Levels of a power-law potential in two dimensions, bounded by its classical partition function

In the continuum in two dimensions, H = −∇² + V(r) (ħ = 1, mass ½), with V(r) = r^(5/2). Bound the lowest level E for |m| = 0, 1, 2, 5, 6, 7 and 10, from integrals of the Boltzmann factor e^(−tV). Errors, in brackets, are relative to the kinetic energy.

Bounds are rounded outwards (lower ones down, upper ones up). Errors come from the printed numbers, unless stated otherwise.

Dividing out r^|m| makes each of these levels a ground state in D = 2 + 2|m| dimensions. There the classical partition function is Z = cJ/t^(D/2), with J = ∫r^(D−1) e^(−tV) dr and c = 2^(1−D)/Γ(D/2). Golden–Thompson gives e^(−tE) ≤ Z for every t (Symanzik's bound). One can instead bound the kinetic energy by the density's entropy (log-Sobolev), and then use Gibbs' variational principle. That raises the bound to E ≥ (D ln(e/2) − ln Z)/t, which is exact for an oscillator. For comparison, Hardy's inequality gives E ≥ min[V + 0.25(D − 2)²/r²]. From above, ψ = e^(−tV/2) has the energy ⟨V⟩ + 0.25t²⟨V′²⟩, where V′ = 2.5r^(3/2). Integrals are enclosed in interval arithmetic, and errors are measured from the middle of a validated node count's interval.

For m = 0, D = 2, c = 1/2, J = 2Γ(4/5)/(5t^(4/5)) and 2.09886 < E < 2.09887, with a kinetic energy near 1.17.
- Symanzik, at t = 1.2: J ≈ 0.4025 and ln Z ≈ −1.786, so E ≥ 1.48 (53%).
- Log-Sobolev, at t = 0.86: J ≈ 0.525412, so tE is at least about 0.61371 + 1.18590, and E ≥ 2.0925 (0.54%). Numerically, Gibbs' step causes 75% of the unrounded error.
- The trial state, at t = 0.85: ⟨V⟩ ≈ 0.9412 and ⟨V′²⟩ ≈ 6.52437, so E ≤ 2.120 (1.8%).

The log-Sobolev bound in the other sectors:
|m| | c | t | J | ln Z | lower
1 | 1/8 | 0.82 | 0.490976 | −2.39390 | 4.4162 (0.35%)
2 | 1/64 | 0.79 | 0.874854 | −3.58541 | 6.8690 (0.26%)
5 | 1/245760 | 0.73 | 32.319 | −7.0482 | 14.699 (0.15%)
6 | 1/5898240 | 0.72 | 154.97 | −8.2474 | 17.421 (0.13%)
7 | 1/165150720 | 0.71 | 862.43 | −9.4227 | 20.186 (0.12%)
10 | 1/7610145177600 | 0.69 | 275930 | −13.0509 | 28.698 (0.083%)

The other two lower bounds, the trial state's upper bound, and the true level with its uncertified kinetic energy:
|m| | Hardy | Symanzik | trial state | E between | ⟨T⟩
1 | 1.98 (99%) | 3.13 (53%) | 4.453 (1.1%) | 4.42492 and 4.42493 | 2.46
2 | 4.29 (68%) | 4.88 (52%) | 6.910 (0.81%) | 6.87898 and 6.87899 | 3.82
5 | 11.88 (35%) | 10.44 (52%) | 14.748 (0.45%) | 14.7113 and 14.7114 | 8.17
6 | 14.55 (30%) | 12.38 (52%) | 17.471 (0.39%) | 17.4336 and 17.4337 | 9.69
7 | 17.2 (27%) | 14.3 (53%) | 20.237 (0.34%) | 20.1991 and 20.1992 | 11.2
10 | 25.6 (19%) | 20.4 (52%) | 28.751 (0.25%) | 28.7112 and 28.7113 | 16.0

Hardy beats Symanzik for |m| = 5, 6, 7 and 10, but never beats log-Sobolev here.